Ising ring of six spins with a uniform cavity mode

With Pauli matrices X, Y, Z, and no cut-off on the quanta, whose energy is the unit,
H = h + a†a + gV(a + a†), g = 0.4,
h = 0.25(X₁ + X₂ + X₃ + X₄ + X₅ + X₆) + 0.5(Z₁Z₂ + Z₁Z₆ + Z₂Z₃ + Z₃Z₄ + Z₄Z₅ + Z₅Z₆),
V = Z₁ + Z₂ + Z₃ + Z₄ + Z₅ + Z₆.
Enclose the lowest energy E.

Bounds are rounded outwards (lower ones down, upper ones up). Gaps come from the printed numbers.

h has the lowest level −3.1923. With |A|² = A†A, dropping |a + gV|² leaves h − 0.16V² ≥ −3.321, where
V² = 6 + 2(Z₁Z₂ + Z₁Z₃ + Z₁Z₄ + Z₁Z₅ + Z₁Z₆ + Z₂Z₃ + Z₂Z₄ + Z₂Z₅ + Z₂Z₆ + Z₃Z₄ + Z₃Z₅ + Z₃Z₆ + Z₄Z₅ + Z₄Z₆ + Z₅Z₆).
The bound ignores the commutators
C = [h, V] = −0.5i(Y₁ + Y₂ + Y₃ + Y₄ + Y₅ + Y₆),
D = [V, C] = −X₁ − X₂ − X₃ − X₄ − X₅ − X₆,
C†C = 1.5 + 0.5(Y₁Y₂ + Y₁Y₃ + Y₁Y₄ + Y₁Y₅ + Y₁Y₆ + Y₂Y₃ + Y₂Y₄ + Y₂Y₅ + Y₂Y₆ + Y₃Y₄ + Y₃Y₅ + Y₃Y₆ + Y₄Y₅ + Y₄Y₆ + Y₅Y₆).

Eigenstates have ⟨[H, Va]⟩ = ⟨(C − V)a − gV²⟩ = 0. Adding cg times this and its adjoint turns the square into |a + g(1 − c)V − gcC|², and leaves h − g²[(1 + c²)V² − c(1 − c)D + c²C†C]. Its lowest level, a lower bound on E for any c, is at least −3.300 at c = 0.05, −3.288 at 0.1, −3.284 at 0.15, −3.300 at 0.2 and −3.368 at 0.25 (near the best of eleven values tried, 30 ms in all). For c = 0.15 the operator is
h − 0.1636V² + 0.0204D − 0.0036C†C = −0.987 + 0.2296(X₁ + X₂ + X₃ + X₄ + X₅ + X₆) − 0.0018(Y₁Y₂ + Y₁Y₃ + Y₁Y₄ + Y₁Y₅ + Y₁Y₆ + Y₂Y₃ + Y₂Y₄ + Y₂Y₅ + Y₂Y₆ + Y₃Y₄ + Y₃Y₅ + Y₃Y₆ + Y₄Y₅ + Y₄Y₆ + Y₅Y₆) + 0.1728(Z₁Z₂ + Z₁Z₆ + Z₂Z₃ + Z₃Z₄ + Z₄Z₅ + Z₅Z₆) − 0.3272(Z₁Z₃ + Z₁Z₄ + Z₁Z₅ + Z₂Z₄ + Z₂Z₅ + Z₂Z₆ + Z₃Z₅ + Z₃Z₆ + Z₄Z₆).

The adiabatic bound works with the coordinate q = (a + a†)/2 instead. The zero-point energy of an oscillator of frequency κ gives a†a ≥ (1 − κ²)q² − (1 − κ)/2, and what is left can be minimized at each q. The lowest level of h + 0.8qV is concave in q, so it lies above its chords, and its slope is at most 4.8 in size. At q = 0, ±0.4, …, ±2.8 it is at least −3.193, −3.215, −3.322, −3.871, −5.189, −6.891, −8.718, −10.589. With κ = 0.2 the worst piece is −3.193 − 0.055q + 0.96q² − 0.4, at q ≈ 0.029, so E ≥ −3.594. A finer and wider grid gives −3.593 at κ = 0.2, and a coherent state at q = 0 gives E ≤ −3.192.

Ritz gives −3.2153 with 1 quantum, −3.2196 with 2, −3.2213 with 4, −3.22209 with 8 and −3.2224331 with 16. From below, E ≥ x if every 64×64 pivot Fₙ = h + n − x − (n + 1)g²VFₙ₊₁⁻¹V is positive, where a completed square shows Fₙ ≥ n/2 for large n. With that and Ritz at 30 quanta, E is in [−3.2224341, −3.2224340] (0.2 s). Relative to the shift from h's level (≈ 0.0301) the gaps are 327% (square), 205% (commutator) and 1231% (adiabatic).

uncertified means | h | V² | D | C†C
lowest level at c = 0 | −2.57 | 4.66 | 2.99 | 0.95
at c = 0.15 | −2.17 | 7.18 | 2.86 | 0.80
Ritz state, with ⟨a†a⟩ ≈ 0.049 | −3.12 | 0.87 | 1.89 | 1.63

As g varies, with the lower bounds on the left:
g | square | commutator (c) | adiabatic (κ) | E | coherent state
0.1 | −3.197 | −3.195 (0.2) | −3.213 (0.96) | [−3.194, −3.193] | −3.192
0.2 | −3.210 | −3.202 (0.25) | −3.268 (0.85) | [−3.198, −3.197] | −3.192
0.3 | −3.237 | −3.217 (0.25) | −3.368 (0.65) | [−3.206, −3.205] | −3.192
0.4 | −3.321 | −3.284 (0.15) | −3.593 (0.2) | [−3.223, −3.222] | −3.192
0.6 | −10.033 | −10.032 (0.01) | −10.517 (0) | [−10.019, −10.018] | −10.008
0.8 | −20.075 | −20.075 (0) | −20.569 (0) | [−20.069, −20.068] | −20.065